The one-dimensional soft-Coulomb model of [Li–H–Li]³⁺

Four electrons on a continuous line repel by w(r) = 1/√(r² + 1), in atomic units. Fixed nuclei of charges 3, 1 and 3 at x = −1.5, 0 and 1.5 attract each with v(x) = −3/√((x + 1.5)² + 1) − 1/√(x² + 1) − 3/√((x − 1.5)² + 1). E is the lowest singlet, and E′ the lowest triplet. Nuclear repulsion is not included.

Bounds, including those on v, orbital energies and Onsager's cost, are rounded outwards (lower ones down, upper ones up). Gaps and the percentage recovered come from the printed numbers.

Cutting the line at ±9 with Neumann conditions can only lower E, and v ≥ −0.792 outside. With one, two, three or four electrons out there, their repulsion dropped and the rest bounded as below, the energy is at least −10.601 − 0.792 = −11.393, −7.843 − 2 × 0.792 = −9.427, −4.243 − 3 × 0.792 = −6.619 or −4 × 0.792 = −3.168. So a lower bound for |x| < 9 holds on the whole line, up to −11.393.

At the nuclei, v(0) = −3/√3.25 − 1 − 3/√3.25 = −4.328 and v(1.5) = −3/√10 − 1/√3.25 − 3 = −4.503. Inside the cuts, orbitals 1 to 5 have energies of at least −4.243, −3.794, −3.036, −2.353, −1.837. Dropping w gives E ≥ −2 × 4.243 − 2 × 3.794 = −16.074.

Onsager: w is positive definite, so the four electrons with countercharges 1.4, 1 and 1.4 at −1.5, 0 and 1.5 have energy ≥ 0, self-terms included. In place of their repulsion, v becomes −1.6/√((x + 1.5)² + 1) − 1.6/√((x − 1.5)² + 1), at a cost of ½(4 + 1.4² + 1² + 1.4²)w(0) + 2.8w(1.5) + 1.96w(3) ≤ 6.633. The new levels inside the cuts give E ≥ −2 × 1.821 − 2 × 1.539 − 6.633 = −13.353, recovering 83% of w's effect (about 3.26).

A preliminary trial state gives E ≤ −12.8. Bazley's inequality w ≥ P[P(w + c)⁻¹P]⁻¹P − c holds for any projection P and shift c > 0. If P keeps the orbital products with energy under the cutoff −12.8 + 6c, all others stay at or above −12.8, and a finite matrix gives the bound. Projected singly, the pairs in the orbitals (1,1,2,2), even or odd under exchange, would trade means for harmonic means:
pair | number | ⟨w⟩ | 1/⟨1/(w + 0.02)⟩ − 0.02
(1,1) even | 1 | 0.690 | 0.610
(1,2) odd | 3 | 0.608 − 0.155 ≈ 0.453 | 0.411
(1,2) even | 1 | 0.608 + 0.155 ≈ 0.763 | 0.701
(2,2) even | 1 | 0.594 | 0.471
First order is about −16.074 + 0.690 + 3 × 0.453 + 0.763 + 0.594 ≈ −12.668. The cutoff −12.68 keeps 30 singlets and gives −12.832. The best trial state's main configurations in the first eight orbitals have these uncertified weights.
orbitals | energy | in that matrix's lowest state | in the best trial state
(1,1,2,2) | −2 × 4.243 − 2 × 3.794 = −16.074 | 0.9009 | 0.8971
(1,2,2,3) | −4.243 − 2 × 3.794 − 3.036 = −14.867 | 0.0597 | 0.0592
(1,1,2,4) | −2 × 4.243 − 3.794 − 2.353 = −14.633 | 0.0358 | 0.0382
(1,1,3,3) | −2 × 4.243 − 2 × 3.036 = −14.558 | 0.0029 | 0.0034
(1,2,2,5) | −4.243 − 2 × 3.794 − 1.837 = −13.668 | 0.0005 | 0.0006
all others | – | 0.0002 | 0.0015

Rayleigh–Ritz with walls at ±9 gives upper bounds, and gaps are relative to w's effect, 3.26.
c | cutoff | Neumann states | lower | upper | gap | time
0.02 | −12.68 | 30 | −12.832 | −12.805 | 0.83% | 40 ms
0.2 | −11.6 | 76 | −12.8172 | −12.8084 | 0.27% | 50 ms
0.5 | −9.8 | 284 | −12.8118 | −12.8095 | 0.071% | 0.11 s
1 | −6.8 | 1372 | −12.81026 | −12.80982 | 0.013% | 1.0 s
With fewer states, Neumann cuts at ±2 give −13.637 inside but only −16.260 outside, and walls there give −10.706. Neumann cuts at ±4 give −12.825 inside and −12.500 outside, and walls there give −12.796. Altogether −12.81026 ≤ E ≤ −12.80982.

The same method encloses the other state.
state | bound without w (inside the cuts) | main orbitals and weight | lower | upper | minus E
lowest triplet | −15.316 | (1,1,2,3), 89% | −12.1895 | −12.1883 | [0.62032, 0.62196]

Moving the three nuclei gives:
spacings | nuclear repulsion | that plus E | E′ − E
0.5, 0.5 | 6w(0.5) + 9w(1) = 11.7305 | [−3.54364, −3.54268] | [0.71140, 0.71476]
1, 1 | 6w(1) + 9w(2) = 8.2676 | [−5.7786, −5.7770] | [0.6848, 0.6882]
1.5, 1.5 | 6w(1.5) + 9w(3) = 6.174251 | [−6.63601, −6.63556] | [0.62032, 0.62196]
2, 2 | 6w(2) + 9w(4) = 4.8661 | [−6.9494, −6.9474] | [0.5551, 0.5617]
3, 3 | 6w(3) + 9w(6) = 3.3770 | [−7.1465, −7.1410] | [0.4828, 0.4929]
The total falls at each step outwards.